The order of the levels of a one-electron model of Sc

In the continuum in three dimensions, H = −½∇² + V(r) in atomic units, with V(r) = −(1 + 20/(1 + 2.5(e^(1.4r) − 1)))/r. The parameters are round model values. A level's label starts with its number of radial nodes plus ℓ + 1. In what order do the bound levels come, as 21 spin-½ particles fill them, and how short a proof does each step have?

Bounds are rounded outwards (lower ones down, upper ones up), and each staircase's heights away from the curve that it bounds, sometimes with an extra margin. Gaps between levels come from the printed numbers.

At a fixed energy ε, w = √r times the radial function obeys w″ = Qw in the variable ln r, with Q = (ℓ + ½)² + 2r²(V − ε). By Sturm's theorem its zeros count the sector's levels below ε, and raising Q can only remove zeros. So a staircase above Q can prove that one level is below ε, and a staircase below Q that the next is above. The table lists consecutive levels from a validated integration, with the running number of states. It then gives the gap to the next level, between the middles of their intervals and relative to the lower one's binding energy, a separating ε, and the fewest steps found for the two staircases, with at most 60 each and round radii.

level | E between | states | gap | ε | steps
1s | −161.9 and −161.8 | 2 | 90% | −60 | 5 + 4
2s | −16.51 and −16.50 | 4 | 17% | −14.5 | 53 + 53
2p | −13.70 and −13.69 | 10 | 89% | −5 | 5 + 8
3s | −1.478 and −1.477 | 12 | 47% | −1 | 33 + 36
3p | −0.7840 and −0.7839 | 18 | 79% | −0.4 | 16 + 10
4s | −0.1658 and −0.1657 | 20 | 39% | −0.12 | 19 + 19
4p | −0.1018 and −0.1017 | 26 | 36% | −0.08 | 14 + 21
5s | −0.06556 and −0.06555 | 28 | 11% | −0.06 | 54 + 49
3d | −0.05833 and −0.05832 | 38 | 18% | – | none found
5p | −0.04766 and −0.04765 | 44 | – | – | –
In this model the 21 particles leave five places free in 4p.

Three of these pairs of staircases are written out below. On a step of height ±k², let a be k times its length in ln r. Then y = w′/w becomes k(y + k tanh a)/(k + y tanh a) for +k², and k(y − k tan a)/(k + y tan a) for −k². A finite first step starts w at y = k, and the last step adds a zero if it's entered with y < −k. A wall is an infinitely high step, which starts w at zero or ends the count. Each row gives the radius where a step ends, its height (proved in interval arithmetic), a, the new y and the zeros so far. The proof itself uses unrounded a and y.

For 2p < −5, Q = 2.25 − 2r + 10r² − 80r/(5e^(1.4r) − 3), and a staircase above Q must give at least one zero:
r | height | a | y | zeros
0.085 | 2.26 | – | 1.503 | 0
0.16 | −0.43 | 0.4148 | 0.6044 | 0
0.52 | −1.74 | 1.555 | −2.761 | 0
0.97 | 5 | 1.394 | 8.563 | 1
∞ | wall | – | – | 1

For 3s > −5, Q = 0.25 − 2r + 10r² − 80r/(5e^(1.4r) − 3), and a staircase below Q must give at most two zeros:
r | height | a | y | zeros
0.0041 | 0.08 | – | 0.2828 | 0
0.0115 | −0.22 | 0.4838 | 0.02765 | 0
0.0235 | −0.66 | 0.5806 | −0.4943 | 0
0.044 | −1.34 | 0.7260 | −2.451 | 0
0.15 | −3.62 | 2.333 | −0.1959 | 1
0.68 | −4.68 | 3.270 | −0.4803 | 2
0.99 | −1.96 | 0.5259 | −1.614 | 2
∞ | 3.41 | – | k ≈ 1.847 | 2

For 3p < −0.4, Q = 2.25 − 2r + 0.8r² − 80r/(5e^(1.4r) − 3), and a staircase above Q must give at least two zeros:
r | height | a | y | zeros
0.038 | 2.26 | – | 1.503 | 0
0.063 | 0.84 | 0.4633 | 1.111 | 0
0.088 | 0.08 | 0.09453 | 0.8304 | 0
0.115 | −0.57 | 0.2020 | 0.5515 | 0
0.145 | −1.17 | 0.2507 | 0.2428 | 0
0.18 | −1.73 | 0.2844 | −0.1345 | 0
0.225 | −2.27 | 0.3362 | −0.6823 | 0
0.33 | −2.83 | 0.6443 | −2.799 | 0
0.96 | −3.67 | 2.046 | 0.2414 | 1
1.2 | −3.02 | 0.3878 | −0.4433 | 1
1.45 | −2.27 | 0.2851 | −0.9684 | 1
1.8 | −1.19 | 0.2359 | −1.564 | 1
2.25 | 0.22 | 0.1047 | −2.324 | 1
3.1 | 3.09 | 0.5633 | −4.386 | 1
5.5 | 15.42 | 2.251 | 5.896 | 2
∞ | wall | – | – | 2

For 4s > −0.4, Q = 0.25 − 2r + 0.8r² − 80r/(5e^(1.4r) − 3), and a staircase below Q must give at most three zeros:
r | height | a | y | zeros
0.0036 | 0.1 | – | 0.3162 | 0
0.0098 | −0.15 | 0.3879 | 0.1185 | 0
0.019 | −0.5 | 0.4681 | −0.2204 | 0
0.03 | −0.9 | 0.4333 | −0.7387 | 0
0.052 | −1.61 | 0.6979 | −3.523 | 0
0.18 | −4.28 | 2.569 | −1.043 | 1
1.6 | −6.26 | 5.466 | 1.122 | 3
2.35 | −3.82 | 0.7513 | −0.4577 | 3
3.5 | −1.47 | 0.4830 | −1.363 | 3
∞ | 2.63 | – | k ≈ 1.622 | 3

For 4p < −0.08, Q = 2.25 − 2r + 0.16r² − 80r/(5e^(1.4r) − 3), and a staircase above Q must give at least three zeros:
r | height | a | y | zeros
0.056 | 2.26 | – | 1.503 | 0
0.093 | 0.28 | 0.2684 | 0.9411 | 0
0.13 | −0.69 | 0.2782 | 0.5318 | 0
0.175 | −1.47 | 0.3604 | 0.06425 | 0
0.235 | −2.22 | 0.4392 | −0.6232 | 0
0.44 | −2.97 | 1.081 | −11.97 | 0
1 | −4.22 | 1.687 | 0.1114 | 1
1.4 | −3.68 | 0.6455 | −1.277 | 1
4.2 | −2.97 | 1.893 | 1.206 | 2
8 | −3.51 | 1.207 | −1.382 | 2
9.9 | −1.86 | 0.2906 | −2.567 | 2
12.5 | 2.26 | 0.3506 | −4.853 | 2
18 | 18.1 | 1.551 | 22.65 | 3
∞ | wall | – | – | 3

For 5s > −0.08, Q = 0.25 − 2r + 0.16r² − 80r/(5e^(1.4r) − 3), and a staircase below Q must give at most four zeros:
r | height | a | y | zeros
0.00235 | 0.15 | – | 0.3873 | 0
0.0055 | 0.02 | 0.1203 | 0.3044 | 0
0.0098 | −0.15 | 0.2237 | 0.1835 | 0
0.015 | −0.35 | 0.2518 | 0.02897 | 0
0.0195 | −0.52 | 0.1892 | −0.1083 | 0
0.025 | −0.72 | 0.2108 | −0.2980 | 0
0.033 | −1 | 0.2776 | −0.6371 | 0
0.045 | −1.39 | 0.3657 | −1.372 | 0
0.065 | −1.98 | 0.5174 | −4.886 | 0
0.15 | −3.84 | 1.639 | 0.6354 | 1
0.195 | −4.51 | 0.5572 | −0.5797 | 1
0.26 | −5.22 | 0.6573 | −2.913 | 1
1.5 | −6.51 | 4.472 | 3.645 | 3
1.95 | −5.57 | 0.6192 | 0.9345 | 3
3.4 | −5.17 | 1.264 | −2.718 | 3
9 | −6.02 | 2.388 | −0.2049 | 4
10.5 | −4.8 | 0.3377 | −1.007 | 4
12 | −3.12 | 0.2359 | −1.659 | 4
14 | −0.72 | 0.1308 | −2.384 | 4
17 | 3.6 | 0.3684 | −3.080 | 4
∞ | 12.48 | – | k ≈ 3.533 | 4